Quantum Max Cut on a graph with 10 vertices and 18 edges

On 10 qubits, hᵢⱼ = (1 − SWAPᵢⱼ)/2 projects on a singlet. Bound the top eigenvalue λ of Σ hᵢⱼ over the 18 edges 1–2, 1–3, 1–8, 2–3, 2–6, 3–4, 4–5, 4–7, 4–9, 5–6, 5–8, 5–10, 6–7, 6–9, 7–8, 7–10, 8–9, 9–10.

Bounds are rounded outwards (lower ones down, upper ones up). Percentages come from the printed bounds, and the share of λ that the matching achieves is rounded down.

Any state's score bounds λ from below. A maximum cut, {1,4,6,8,10} | {2,3,5,7,9}, misses 1–8, 2–3, and scores 16/2 as a product state. Singlets on the matching 1–8, 2–3, 4–9, 5–10, 6–7 leave 1/4 on the other edges, and score 5 + 13/4 = 8.25.

From above, a star of d edges has Σh ≤ (d+1)/2, so the positive parts of 2⟨h⟩ − 1 form a fractional matching. Its dual, yᵢ + yⱼ ≥ 1 with y = 1/2 on every vertex, gives λ ≤ (18 + 5)/2 = 11.5.

Squares of Hermitian operators are nonnegative, and expand by h² = h and {hᵢⱼ, hᵢₖ} = (hᵢⱼ + hᵢₖ − hⱼₖ)/2. Images are under the 36 symmetries generated by (7 9), (1 2)(6 8), (5 7) and (2 3)(4 6).
  (5 − 2(h₁,₈ + h₅,₈ + h₇,₈ + h₈,₉))² = 25 − 10(h₁,₈ + h₅,₈ + h₇,₈ + h₈,₉) − 2(h₁,₅ + h₁,₇ + h₁,₉ + h₅,₇ + h₅,₉ + h₇,₉), weight 3, 3 images
  (2 − (h₅,₁₀ + h₇,₁₀ + h₉,₁₀))² = 4 − 2(h₅,₁₀ + h₇,₁₀ + h₉,₁₀) − 0.5(h₅,₇ + h₅,₉ + h₇,₉), weight 15
  (3 − 2(h₁,₂ + h₁,₃ + h₂,₃))² = 9 − 6(h₁,₂ + h₁,₃ + h₂,₃), weight 5
The weighted sum is ≥ 0, with constant 3×3×25 + 15×4 + 5×9 = 330. Dropping non-edges, each coefficient of −h should reach 30:
  1–2, 1–3, 2–3: 5×6 = 30
  1–8, 2–6, 3–4: 3×10 = 30
  9 edges like 4–5: 3×10 = 30
  5–10, 7–10, 9–10: 15×2 = 30
So λ ≤ 330/30 = 11.

Diagonalization certifies 10.31932 ≤ λ ≤ 10.31933. Measured from the lower end, the stars are 11% off and these squares 6.6%. At level k of a hierarchy, a semidefinite program finds the best sum of squares of degree-k polynomials in Paulis or swaps:
  Pauli level 1 (10 moments): λ ≤ 15.3006, 48% off
  swap level 1 (69 moments): λ ≤ 10.4542, 1.3% off
  Pauli level 2 (69 moments): λ ≤ 10.3625, 0.42% off
  swap level 1 plus products of two edges (177 moments, 0.2 s): λ ≤ 10.31933, <0.001% off

Uncertified ⟨h⟩ at swap level 1 (in brackets, one of several top eigenstates, symmetrized), for one edge of each symmetry class: 0.50 (0.50) on 1–2, 0.59 (0.49) on 1–8, 0.58 (0.60) on 4–5, 0.64 (0.65) on 5–10. The relaxation puts 7.547 on the 21 pairs within {4…10}, where a total spin ≥ 1/2 allows (7 − 1)(7 + 3)/8 = 7.5. That constraint alone gives 10.4440, closing 8% of the gap.

Total spin 5 scores 0. For each lower total spin S, the top eigenvalue, and its bound from swap level 1 with ⟨hS²⟩ = S(S+1)⟨h⟩ imposed:
  S = 4, irrep [9,1], dimension 10 − 1 = 9: x/2 ≈ 3.714, where x³ − 12x² + 38x − 30 = 0; bound 3.714
  S = 3, irrep [8,2], dimension 45 − 10 = 35: 6.446; bound 6.511
  S = 2, irrep [7,3], dimension 120 − 45 = 75: 8.272; bound 8.619
  S = 1, irrep [6,4], dimension 210 − 120 = 90: 9.804; bound 9.976
  S = 0, irrep [5,5], dimension 252 − 210 = 42: x/2 ≈ 10.319, where x⁴ − 53x³ + 999x² − 7913x + 22278 = 0; bound 10.369
Only S = 0 has a bound reaching λ.

By the printed squares alone, the matching achieves 8.25/11 ≥ 75.0% of λ.